When does a Dirac level dive? Critical couplings of the softened Coulomb field 1/(r⁴ + 0.0081)^(1/4) in two dimensions

In the continuum in two dimensions (ħ = c = 1, unit mass), the radial Dirac equations are G′ + κG/r = (1 + E − V)F and F′ − κF/r = (1 − E + V)G. Here V = −ζf, with f = 1/(r⁴ + 0.0081)^(1/4). For κ = −1/2, 1/2 and −3/2, bound the ζ at which the lowest level reaches the lower continuum, E = −1. Errors are relative to that ζ.

Bounds are rounded outwards (lower ones down, upper ones up). Errors come from the printed numbers.

At E = −1, eliminating F leaves the form ∫[(G′ + κG/r)²/(ζf) + (2 − ζf)G²] dr, which is positive until the level dives. Completing the square with any y(r) gives ζ ≥ inf L, where L = (2 + y′ − 2κy/r)/((1 + y²)f). Setting the form to zero for a trial G, with averages in G², gives ζ ≤ (1 + √(1 + PK))/P, with P = ⟨f⟩ and K = ⟨(G′/G + κ/r)²/f⟩. From a simple start, and with coefficients from convex optimization, each step adds the term that does best and can be rounded and proved in interval arithmetic, with near ties going to the shorter formula. A few of the others, picked by rank, are compared with it, using unrounded and uncertified optima. The tables give L at a few radii, the lower bound's error, and the time to round and prove it. Errors are measured from the middle of a validated node count's interval.

Take κ = −1/2.
1. With y = 0.6, L = (2 + 0.6/r)/(1.36f) ≥ 1.04, tightest at r ≈ 0.30.
2. Adding r/√(1 + r²) removes 92% of the error. That gain would be 96% as large with e^(−r) and 36% with r/(0.25 + r²). The constant drops out. With y = 1.8r/√(1 + r²), y′ + y/r = 1.8(2 + r²)/(1 + r²)^(3/2) and L ≥ 1.492, tightest at r ≈ 0.29 and 1.1.
3. Adding r/(0.04 + r²) removes 31% of the error. That gain would be 75% as large with r/√(0.01 + r²) and 6.2% with r e^(−r). With y = 1.803r/√(1 + r²) − 0.011r/(0.04 + r²), y′ + y/r = 1.803(2 + r²)/(1 + r²)^(3/2) − 0.55/(1 + 25r²)² and L ≥ 1.504, tightest at r ≈ 0.25 and 1.1.
4. Adding ln(1 + 5r) removes 52% of the error. That gain would be 90% as large with r/(0.2 + r) and 2.6% with 1/(1 + r). With y = 0.6r/√(1 + r²) − 0.051r/(0.04 + r²) + 0.495 ln(1 + 5r), y′ + y/r = 0.6(2 + r²)/(1 + r²)^(3/2) − 2.55/(1 + 25r²)² + 0.495(ln(1 + 5r)/r + 5/(1 + 5r)) and L ≥ 1.518, tightest at r ≈ 0.34 and 1.0.
A node count gives 1.5307 < ζ < 1.5308.
step | L(0.04) | L(0.17) | L(0.37) | L(0.74) | L(2) | error | time
1 | 3.75 | 1.25 | 1.08 | 1.54 | 3.38 | 32% | 20 ms
2 | 1.670 | 1.550 | 1.506 | 1.521 | 1.652 | 2.5% | 50 ms
3 | 1.522 | 1.521 | 1.529 | 1.540 | 1.657 | 1.7% | 80 ms
4 | 1.541 | 1.550 | 1.519 | 1.526 | 1.617 | 0.83% | 0.1 s
G = √r e^(−2r) has P ≈ 2.21223 and K = ⟨2²/f⟩ ≈ 2.22814, so ζ ≤ 1.553 (1.5%).

Take κ = 1/2.
1. With y = −0.6, L = (2 + 0.6/r)/(1.36f) ≥ 1.04, tightest at r ≈ 0.30.
2. Adding 1/√r removes 93% of the error. That gain would be 99% as large with r/(0.05 + r). With y = 1.6 − 1.23/√r, y′ − y/r = −1.6/r + 1.845/r^(3/2) and L ≥ 1.969, tightest at r ≈ 0.23 and 0.88.
3. Adding r/√(0.25 + r²) removes 74% of the error. That gain would be 89% as large with 1/(0.2 + r). With y = 3 − 1.719/√r − 1.02r/√(0.25 + r²), y′ − y/r = −3/r + 2.5785/r^(3/2) + 8.16r²/(1 + 4r²)^(3/2) and L ≥ 2.02, tightest at r ≈ 0.13, 0.31 and 0.67.
A node count gives 2.03772 < ζ < 2.03773.
step | L(0.04) | L(0.17) | L(0.38) | L(0.77) | L(2) | error | time
1 | 3.75 | 1.25 | 1.09 | 1.58 | 3.38 | 49% | 10 ms
2 | 2.663 | 1.996 | 2.021 | 1.977 | 2.416 | 3.4% | 70 ms
3 | 2.252 | 2.023 | 2.021 | 2.022 | 2.301 | 0.87% | 0.2 s
G = r^(3/2) e^(−3r) has P ≈ 1.73934 and K = ⟨(2/r − 3)²/f⟩ ≈ 3.27108, so ζ ≤ 2.062 (1.2%). G = r³ e^(−8.8√r) has P ≈ 1.74359 and K = ⟨(3.5/r − 4.4/√r)²/f⟩ ≈ 3.20464, so ζ ≤ 2.0456 (0.39%).

Take κ = −3/2.
1. With y = 0.8, L = (2 + 2.4/r)/(1.64f) ≥ 2.08, tightest at r ≈ 0.40.
2. Adding r/√(1 + r²) removes 88% of the error. That gain would be 99% as large with r e^(−0.5r). With y = 0.04 + 1.72r/√(1 + r²), y′ + 3y/r = 0.12/r + 1.72(4 + 3r²)/(1 + r²)^(3/2) and L ≥ 2.457, tightest at r ≈ 0.31.
3. Adding r/(4 + r²) removes 42% of the error. That gain would be 84% as large with r/√(0.25 + r²). The constant drops out. With y = 3.4r/√(1 + r²) − 5.96r/(4 + r²), y′ + 3y/r = 3.4(4 + 3r²)/(1 + r²)^(3/2) − 11.92(8 + r²)/(4 + r²)² and L ≥ 2.479, tightest at r ≈ 0.33 and 0.89.
A node count gives 2.50922 < ζ < 2.50923.
step | L(0.1) | L(0.27) | L(0.47) | L(0.82) | L(2) | error | time
1 | 4.77 | 2.26 | 2.12 | 2.47 | 3.90 | 17% | 20 ms
2 | 2.889 | 2.466 | 2.510 | 2.506 | 2.590 | 2.1% | 50 ms
3 | 2.777 | 2.497 | 2.499 | 2.481 | 2.720 | 1.2% | 90 ms
G = r^(3/2) e^(−3.6r) has P ≈ 1.98181 and K = ⟨3.6²/f⟩ ≈ 7.60346, so ζ ≤ 2.528 (0.75%). G = r³ e^(−9.5√r) has P ≈ 1.94577 and K = ⟨(1.5/r − 4.75/√r)²/f⟩ ≈ 7.28137, so ζ ≤ 2.5156 (0.25%).

The local and trial bounds alone prove that κ = −1/2 dives before κ = 1/2, and prove that κ = 1/2 dives before κ = −3/2.